Ground-state bootstrap of an anharmonic well in a magnetic field

A spinless particle of unit mass and charge moves in ℝ², with ħ = 1, in a uniform field B = 4 across the plane. H = ½(p − A)² + V, with A = ½B(−y, x) and
  V = −(x² + y²) + 0.1(x² + y²)² + 0.5x²y² + 0.5(x² + y²)³ − 2(x³ − 3xy²).
Bound the ground energy E₀ on both sides.

Bounds, including those on V and trial energies, are rounded outwards (lower ones down, upper ones up). Widths, growth factors and percentages come from the printed numbers, and keep two significant digits.

Expanded,
  H = 0.5p_x² + 0.5p_y² − 2xp_y + 2yp_x + 0.5x⁶ + 1.5x⁴y² + 1.5x²y⁴ + 0.5y⁶ + 0.1x⁴ + 0.7x²y² + 0.1y⁴ − 2x³ + 6xy² + x² + y².
Means are averaged over the symmetry y → −y with complex conjugation. The equations of motion are
  i[H, x] = p_x + 2y
  i[H, y] = p_y − 2x
  i[H, p_x] = 2p_y − 3x⁵ − 6x³y² − 3xy⁴ − 0.4x³ − 1.4xy² + 6x² − 6y² − 2x
  i[H, p_y] = −2p_x − 3x⁴y − 6x²y³ − 3y⁵ − 1.4x²y − 0.4y³ − 12xy − 2y
and stationarity gives
  O = y: ⟨p_y⟩ − 2⟨x⟩ = 0
  O = p_x: 2⟨p_y⟩ − 3⟨x⁵⟩ − 6⟨x³y²⟩ − 3⟨xy⁴⟩ − 0.4⟨x³⟩ − 1.4⟨xy²⟩ + 6⟨x²⟩ − 6⟨y²⟩ − 2⟨x⟩ = 0
  O = xy: ⟨xp_y⟩ + ⟨yp_x⟩ − 2⟨x²⟩ + 2⟨y²⟩ = 0
  O = xp_x: ⟨p_x²⟩ + 2⟨xp_y⟩ + 2⟨yp_x⟩ − 3⟨x⁶⟩ − 6⟨x⁴y²⟩ − 3⟨x²y⁴⟩ − 0.4⟨x⁴⟩ − 1.4⟨x²y²⟩ + 6⟨x³⟩ − 6⟨xy²⟩ − 2⟨x²⟩ = 0
  O = yp_y: ⟨p_y²⟩ − 2⟨xp_y⟩ − 2⟨yp_x⟩ − 3⟨x⁴y²⟩ − 6⟨x²y⁴⟩ − 3⟨y⁶⟩ − 1.4⟨x²y²⟩ − 0.4⟨y⁴⟩ − 12⟨xy²⟩ − 2⟨y²⟩ = 0
No operator lowers the ground energy, so ⟨O†[H, O]⟩ ≥ 0:
  O = x − iy: −⟨xp_y⟩ + ⟨yp_x⟩ + 2⟨x²⟩ + 2⟨y²⟩ + 1 ≥ 0
  O = p_x + ip_y: −2⟨p_x²⟩ − 2⟨p_y²⟩ + 3⟨x⁵p_y⟩ − 3⟨x⁴yp_x⟩ + 6⟨x³y²p_y⟩ − 6⟨x²y³p_x⟩ + 3⟨xy⁴p_y⟩ − 3⟨y⁵p_x⟩ + 0.4⟨x³p_y⟩ − 1.4⟨x²yp_x⟩ + 1.4⟨xy²p_y⟩ − 0.4⟨y³p_x⟩ − 6⟨x²p_y⟩ − 12⟨xyp_x⟩ + 6⟨y²p_y⟩ + 2⟨xp_y⟩ − 2⟨yp_x⟩ + 9⟨x⁴⟩ + 18⟨x²y²⟩ + 9⟨y⁴⟩ + 1.3⟨x²⟩ + 1.3⟨y²⟩ + 2 ≥ 0
  O = p_x − ip_y: 2⟨p_x²⟩ + 2⟨p_y²⟩ − 3⟨x⁵p_y⟩ + 3⟨x⁴yp_x⟩ − 6⟨x³y²p_y⟩ + 6⟨x²y³p_x⟩ − 3⟨xy⁴p_y⟩ + 3⟨y⁵p_x⟩ − 0.4⟨x³p_y⟩ + 1.4⟨x²yp_x⟩ − 1.4⟨xy²p_y⟩ + 0.4⟨y³p_x⟩ + 6⟨x²p_y⟩ + 12⟨xyp_x⟩ − 6⟨y²p_y⟩ − 2⟨xp_y⟩ + 2⟨yp_x⟩ + 9⟨x⁴⟩ + 18⟨x²y²⟩ + 9⟨y⁴⟩ + 1.3⟨x²⟩ + 1.3⟨y²⟩ + 2 ≥ 0
  O = p_x − ix: −⟨p_x²⟩ + 2⟨xp_y⟩ − 2⟨yp_x⟩ − 3⟨x⁶⟩ − 6⟨x⁴y²⟩ − 3⟨x²y⁴⟩ + 7.1⟨x⁴⟩ + 7.6⟨x²y²⟩ + 1.5⟨y⁴⟩ + 6⟨x³⟩ − 6⟨xy²⟩ − 1.4⟨x²⟩ + 0.7⟨y²⟩ − 6⟨x⟩ + 1.5 ≥ 0
  O = p_y − iy: −⟨p_y²⟩ + 2⟨xp_y⟩ − 2⟨yp_x⟩ − 3⟨x⁴y²⟩ − 6⟨x²y⁴⟩ − 3⟨y⁶⟩ + 1.5⟨x⁴⟩ + 7.6⟨x²y²⟩ + 7.1⟨y⁴⟩ − 12⟨xy²⟩ + 0.7⟨x²⟩ − 1.4⟨y²⟩ + 6⟨x⟩ + 1.5 ≥ 0
Products of x and p are Weyl-ordered.

The lowest Landau level and V ≥ −3.395, which a sum of squares proves, give E₀ ≥ −1.395.

By themselves, squares O†O with O above weight 3 add nothing, since their leading terms can't cancel. They count in the rows that impose both ⟨O†O⟩ ≥ 0 and ⟨O†[H, O]⟩ ≥ 0. The weights are 1 for x and y and 3 for each momentum. The table has the least and greatest ⟨H⟩ that the constraints allow, for all O up to a weight, from exactly checked semidefinite duals. The width between them is relative to E₀ − min V ≈ 4.83.

constraints | free moments | lower | upper | width | seconds
squares only | 27 | 0.02 | none | — | 0.02
both, weight 3 | 27 | 0.02 | 2.13 | 0.44 | 0.09
both, weight 4 | 48 | 1.23 | 1.72 | 0.10 | 0.3
both, weight 5 | 76 | 1.362 | 1.60 | 0.049 | 1
both, weight 6 | 106 | 1.43259 | 1.54 | 0.022 | 4
both, weight 7 | 148 | 1.4330917 | 1.484 | 0.011 | 17
both, weight 8 | 202 | 1.43309564 | 1.458 | 0.0052 | 60

A trial state with 46 oscillator states a mode gives E₀ ≤ 1.43309569. With constraints left out at weight 6, each bound's distance from the opposite end of the best interval, [1.43309564, 1.43309569], grows by the factor in brackets:

restriction | lower | upper
momenta appear in no product | 1.10 (×660) | 1.93 (×4.6)
no product of two momenta | 1.401 (×63) | 1.56 (×1.2)
no O above weight 3 mixes variables | 1.344 (×180) | 1.71 (×2.6)
⟨O†[H, O]⟩ ≥ 0 only to weight 5, stationarity kept | 1.4316 (×3.0) | 1.56 (×1.2)
⟨O†O⟩ only to weight 5 | 1.4242 (×18) | 1.57 (×1.3)

With ⟨H⟩ at most the trial state's energy, the constraints bound other means, beside uncertified values.

mean of | certified at weight 6 | an optimum with squares only
L = xp_y − yp_x | [1.143, 1.214] | 2.38
x² + y² | [0.921, 0.947] | 1.50
x | [0.494, 0.579] | 0.021
x² − y² | [0.425, 0.511] | 0 within 10⁻⁴
(x² + y²)² | [1.336, 1.383] | 2.37

The trial states (x + iy)ᵐ exp(−(x² + y²)/4v) have energies
  m = 0: 0.25/v + 2v + 1.3v² + 24v³ ≤ 1.891 at v = 0.21
  m = 1: 0.5/v − 2 + 4v + 3.9v² + 96v³ ≤ 2.185 at v = 0.18
At B = 0, weight 6 and a trial state put the ground energy in [0.46623, 0.46663], so the diamagnetic shift is in [0.966465, 0.966866]. Keeping the zero-field state adds B²⟨x² + y²⟩/8 ≈ 1.662, which is 72% above the shift's upper bound. In other fields, at weight 6:

B | E₀ | ⟨xp_y − yp_x⟩
2 | [0.75, 0.90] | [0.24, 0.52]
6 | [2.09, 2.33] | [1.6, 3.0]
8 | [2.79, 3.15] | [2.8, 4.4]